Exactly solvable pieces for the spin-1 Heisenberg model on a six-coordinated hexagonal net, J = (1, 3/4)

Spins 1 sit on an infinite six-coordinated hexagonal net. Its 3D cell has three sites (A1 to A3), and A2(2,1,0) is A2 shifted by (2,1,0) cells. Each cell's nine bonds form two symmetry classes:
class 1, J₁ = 1: A1–A2, A1–A2(2,1,0), A1–A3(0,0,1), A1–A3(1,−1,1), A2–A3, A2–A3(−1,−2,0) (making separate nets)
class 2, J₂ = 3/4: A1–A1(1,1,0), A2–A2(0,1,0), A3–A3(1,0,0) (making chains)
H = Σ J Sᵢ·Sⱼ counts each bond once, with ħ = 1. Bound the ground-state energy per site, e.

Decimal bounds are rounded outwards (lower ones down, upper ones up). Gaps and percentages come from the printed numbers.

Let cₖ be the mean of ⟨S·S⟩ over class k. The classes have 2 and 1 bonds per site, so e = 2c₁ + (3/4)c₂. An operator inequality on a small piece, averaged over its symmetry copies, constrains c₁ and c₂ in any state. Minimizing e under such constraints gives a lower bound. A piece's sites are numbered as listed, and a sum of spins shares its letter with its quantum number.

Single bonds allow −2 ≤ c₁, c₂ ≤ 1, so e ≥ −11/2, with the optimum c = (−2, −2).

Stars.
(a) On the four-arm star {A1, A2, A3(0,0,1), A2(2,1,0), A3(1,−1,1)}, K = S₂+S₃+S₄+S₅ and T = S₁+K give S₁·K = (1/2)T(T+1) − (1/2)K(K+1) − 1, with minimum −5 at (K, T) = (4, 3) (next −4 at (3, 2), then −3 at (2, 1)). Its four bonds of class 1 give 4c₁ ≥ −5, which the last optimum's −8 violates.
(b) On the six-arm star {A1, A2, A3(0,0,1), A1(1,1,0), A1(−1,−1,0), A2(2,1,0), A3(1,−1,1)}, K = S₂+…+S₇ and T = S₁+K give S₁·K = (1/2)T(T+1) − (1/2)K(K+1) − 1, with minimum −7 at (K, T) = (6, 5) (next −6 at (5, 4), then −5 at (4, 3)). Its bonds 1–2, 1–3, 1–6, 1–7 (class 1) and 1–4, 1–5 (class 2) give 4c₁ + 2c₂ ≥ −7, which the last optimum's −12 violates.
By (a) and (b), e = (1/8)(4c₁) + (3/8)(4c₁ + 2c₂) ≥ −5/8 − 21/8 = −13/4, now at c = (−5/4, −1).

Trial states give upper bounds.
Point the spins in a plane, with A1 at 0°, A2 at 180°, A3 at 0°, and turn them by 120°, 120° and 180° per cell along the three axes. Then c₁ = cos 180° and c₂ = cos 120°, so e ≤ −19/8 = −2.375.
Put A2 down and A1 and A3 up, reversing with each step along the third axis. Then 6 of 6 and 0 of 3 bonds are antiparallel, so c = (−1, 1) and e ≤ −5/4 = −1.25.
On each antiparallel bond, with i up and j down, now apply exp(−2iθ SˣᵢSʸⱼ), and write s = sin θ, u = cos θ. These gates commute, and a partner of spin S shortens a site's mean spin by u^(2S). Summing 2S over a site's partners gives m = 8. With g = uᵐ⁻¹, a gated bond's ⟨S·S⟩ is multiplied by gᵢgⱼ + s(gᵢ + gⱼ), and any other's by u^(2S) for each partner that its ends don't share:
  c₁ = −u¹⁴ − 2su⁷
  c₂ = u¹⁶
At s = 0.19, c ≈ (−1.1072, 0.7452) and e ≤ −1.6555.

Each row keeps the pieces above it, except in the last column. Gaps run from the exact fractions above to the −19/8 of the coplanar state, relative to its magnitude.
pieces added | inequalities kept for these pieces (the strongest for each left side) | e ≥ | gap | e ≥ from these and single bonds
single bonds | 4 | −5.5000 | 132% | −5.5000
stars | 6 | −3.2500 | 37% | −3.2500
Of the inequalities kept in all rows together, four aren't printed above, as no bound in the table needs them.

So −3.2500 ≤ e ≤ −2.3750. The coplanar state, with c = (−1, −1/2), leaves slack 1 in (a) and 2 in (b). Multiplied by 1/8 and 3/8, that is 14% and 86% of the gap of 7/8. With e ≤ −19/8, the inequalities above force −1.250 ≤ c₁ ≤ −0.437; c₂ ≤ 0.167.

Varying J₂ alone also uses:
  2c₁ + 2c₂ ≥ −5, from equal weights on the four-arm star {A1, A2, A3(0,0,1), A1(1,1,0), A1(−1,−1,0)}
The bound is then a broken line:
J₂ | optimal c | e ≥
0 to 1 | (−5/4, −1) | −5/2 − J₂
1 to 2 | (−1, −3/2) | −2 − (3/2)J₂